Random isotopes in a harmonic comb: the zero-point energy

Atoms of mass 1 on the infinite comb (a backbone of A sites, each with one B site hanging from it) have one displacement x each. An A site (1/2 of all) has 2 backbone bonds and 1 tooth bond, and a B site has 1 tooth bond. A bond costs ½K(x_i − x_j)², with K = 1 (backbone) and 2 (tooth). Independently, with probability 2/3, each atom has its mass multiplied by 3.
Bound the quantum ground-state energy per atom, e, with ħ = 1.

Bounds and ranges, including those in percent, are rounded outwards (lower ends down, upper ends up). Gaps and other percentages come from the printed bounds.

Let ξ = 1 or 1/3 be the factor on an atom's inverse mass, so that ξ_k = ⟨ξᵏ⟩ = 5/9, 11/27, 29/81, 83/243, 245/729. With D the force-constant matrix in mass-weighted coordinates, e = ½ tr √D per atom. This is 0.76310 to 0.76315 if every ξ = 1, and 0.44057 to 0.44061 if every ξ = 1/3. It is jointly concave in the ξ's and, as a trace norm, jointly convex in their square roots. By Jensen's inequality, the uniform crystal with ξ = 5/9 gives e ≤ 0.5689, and that with ξ = 0.5158 ≤ ⟨√ξ⟩² gives e ≥ 0.5480. The latter is also the energy of two pure domains, up to rounding.

At most μ₀ = 1 mode per atom can have ω > 0. The moments μ_k = tr Dᵏ per atom are sums over closed walks on the atoms. Staying has the weight 4/m on A and 2/m on B, and stepping along a bond −K/m. Using one atom j times brings a factor ξ_j:
μ₁ = 3ξ₁ = 5/3
μ₂ = 10ξ₂ + 5ξ₁² = 455/81
μ₃ = 36ξ₃ + 48ξ₁ξ₂ = 1924/81
μ₄ = 136ξ₄ + 224ξ₁ξ₃ + 113ξ₂² + 18ξ₁²ξ₂ = 81667/729
μ₅ = 528ξ₅ + 1040ξ₁ξ₄ + 1060ξ₂ξ₃ + 180ξ₁²ξ₃ + 140ξ₁ξ₂² = 3688660/6561

Now 2e sums ω over the modes, and μ_k sums ω²ᵏ. By Hölder's inequality, e ≤ ½√(μ₀μ₁) ≤ 0.6455 and e ≥ ½√(μ₁³/μ₂) ≥ 0.4539. Polynomials that are nonnegative for ω ≥ 0 and have no odd power beyond ω, summed over the modes, do better:
(ω − 1)²(ω − 2)²(ω² + 6ω + 11) = ω⁶ − 12ω⁴ + 75ω² − 108ω + 44 ≥ 0, so 216e ≤ 44μ₀ + 75μ₁ − 12μ₂ + μ₃, or e ≤ 0.5804.
ω(ω − 1.5)²(ω − 2)²(244ω³ + 1708ω² + 4309ω + 4116) = 244ω⁸ − 3194ω⁶ + 16155.25ω⁴ − 47655ω² + 37044ω ≥ 0, so 74088e ≥ 47655μ₁ − 16155.25μ₂ + 3194μ₃ − 244μ₄, or e ≥ 0.5022.

Such polynomials with n double roots need the moments up to μ_2n, and the best roots are Gauss nodes. The moments are exact, from an expansion in the fluctuations of ξ with the listed number of terms.
n | μ_2n/μ_(2n−1) | terms | e ≥ | e ≤ | gap/upper bound | seconds from n − 1 to n
2 | 4.72 | 76 | 0.509 | 0.577 | 12% | 0.002
3 | 5.22 | 240 | 0.528 | 0.562 | 6.0% | 0.003
4 | 5.46 | 692 | 0.5386 | 0.5573 | 3.4% | 0.005
5 | 5.61 | 1862 | 0.5434 | 0.5554 | 2.2% | 0.008
6 | 5.71 | 4860 | 0.5452 | 0.5542 | 1.6% | 0.02
8 | 5.86 | 30556 | 0.5475 | 0.5526 | 0.92% | 0.1
10 | 5.97 | 181648 | 0.5486 | 0.5520 | 0.62% | 0.8
12 | 6.05 | 1048240 | 0.54932 | 0.55159 | 0.41% | 5
13 | 6.08 | 2500904 | 0.54949 | 0.55146 | 0.36% | 12
In all, 0.54949 ≤ e ≤ 0.55146.

The random mixture lies 0.2% to 0.7% above two pure domains, so zero-point motion strictly favours demixing. At other probabilities, with n = 12 or the domains for the lower bound:
probability | μ₁ | μ₂ | e ≥ | e ≤ | excess over domains
0.1 | 2.8 | 202/15 | 0.73093 | 0.73264 | 0.004% to 0.246%
0.25 | 2.5 | 11.25 | 0.68358 | 0.68554 | 0.1% to 0.5%
0.5 | 2 | 70/9 | 0.60350 | 0.60569 | 0.2% to 0.7%
0.75 | 1.5 | 55/12 | 0.52200 | 0.52428 | 0.1% to 0.6%
0.9 | 1.2 | 2.8 | 0.47282 (domains) | 0.47466 | at most 0.39%